The spin of six strongly repelling electrons on a seven-site cluster with 11 bonds

The seven sites have one orbital each, and the 11 bonds are 1–2–3–4–5–6, 1–6, 2–7, 3–6, 3–7, 4–7 and 5–7. The Hamiltonian is H = −t Σ hᵢⱼ + U Σ nᵢ↑nᵢ↓, where hᵢⱼ = Σσ (c†ᵢσ cⱼσ + h.c.) hops along a bond. Here t = −1, so energies are in units of |t|.

This finite Hubbard model holds six electrons, and E(S) is its lowest energy with total spin S. Which spin does the ground state have at large U, and from which U on can that be proved?

Each U that suffices for the proof is rounded up, as are bounds marked ≤, and any U up to which a trial state wins is rounded down. Ratios and percentages come from the printed numbers.

The one-electron levels are −2.43111, −1.65343, −0.82287, −0.22879, 0.70225, 1.14383 and 3.29012. The fully polarized state fills the lowest six, for an energy of −3.2901 at any U. There is one hole, and the product of the matrix elements −t is positive around every loop, so Nagaoka's theorem puts that state among the lowest at U = ∞. Let T be the hopping, P project on states with no doubly occupied site, and Q = 1 − P. At U = ∞ only PTP is left.

S | multiplets in P | in Q | lowest of T | lowest of PTP
0 | 35 | 455 | −9.8148 | −2.9411
1 | 63 | 525 | −9.2207 | −3.0868
2 | 35 | 105 | −6.8651 | −3.2298
3 | 7 | 0 | −3.2901 | −3.2901

The septet wins at U = ∞, and since that state feels no repulsion, its energy E* ≈ −3.2901 is an upper bound at every U. For another spin, let γ be the height of PTP above E*, and κ the depth of T below E*, so that Q(H − E*)Q ≥ U − κ. With B = QTP, the Schur complement shows that this spin lies above E* once U > κ + ‖B(PTP − E*)⁻¹B†‖, and more crudely once U > κ + ‖B‖²/γ. For S = 2 the crude value is about 3.5750 + 14.54/0.0603. Keeping all of QHQ gives the exact U at which the spin passes E*. Each value is rounded up and verified (0.4 s in all), and covers every larger U.

S | κ | γ | ‖B‖² | U that suffices: crude | with the resolvent | with all of QHQ
0 | 6.5247 | 0.3490 | 24.89 | 77.9 | 36.3 | 29.1
1 | 5.9306 | 0.2033 | 21.44 | 112 | 54.7 | 48.2
2 | 3.5750 | 0.0603 | 14.54 | 245 | 71.1 | 67.1

So the ground state is a septet for every U ≥ 67.1. The crude test asks for 3.7 times that, and the resolvent for 1.06 times. Trial states show where full polarization fails. Moving the top electron to the lowest orbital with its spin reversed gains 3.5749, and costs U times the double occupancy Σ⟨nᵢ↑⟩⟨nᵢ↓⟩ = 0.553×0.112 + 0.733×0.091 + 0.778×0.265 + 0.660×0.106 + 0.787×0.153 + 0.780×0.260 + 0.708×0.013 ≈ 0.737. A Gutzwiller factor g on the doubly occupied amplitudes trades one for the other.

g | ⟨T⟩ − E* ≤ | double occupancy ≤ | beats E* for U <
1 | −3.5749 | 0.73749 | 4.84
0.7 | −3.4052 | 0.57923 | 5.87
0.5 | −2.9170 | 0.41257 | 7.07
0.3 | −1.8228 | 0.20182 | 9.03
0.2 | −0.9974 | 0.10102 | 9.87
0.1 | −0.0454 | 0.02733 | 1.66
0.05 | 0.4399 | 0.00698 | never

The best state with one reversed spin beats E* up to U = 67. The threshold for full polarization therefore lies between 67 and 67.1. The table's best Gutzwiller state gets to 15% of the latter. Uncertified values of E(S) − E*, for the spins that depend on U, are:

U | S = 0 | S = 1 | S = 2
2 | −4.166 | −3.991 | −2.292
5 | −2.265 | −2.237 | −1.193
10 | −1.016 | −1.054 | −0.547
20 | −0.242 | −0.376 | −0.197
50 | 0.175 | 0.009 | −0.023
100 | 0.264 | 0.118 | 0.021
200 | 0.307 | 0.165 | 0.041

Other electron numbers N < 7 go the same way.

N | E* | other S | κ | γ | ‖B‖² | U with the resolvent | with all of QHQ
2 | −4.0845 (S = 1) | 0 | 0.7777 | 0.1148 | 13.57 | 29.2 | 24.4
3 | −5.2529 (S = 1/2) | 3/2 | −0.3455 | 0.3455 | 0.00 | 0 | 0
4 | −5.4794 (S = 1) | 0 | 2.6897 | 0.3244 | 20.57 | 28.3 | 23.1
4 | the same | 2 | −0.3432 | 0.3432 | 0.00 | 0 | 0
5 | −4.7575 (S = 1/2) | 3/2 | 2.8098 | 0.0437 | 15.26 | 157 | 153
5 | the same | 5/2 | −0.3236 | 0.3236 | 0.00 | 0 | 0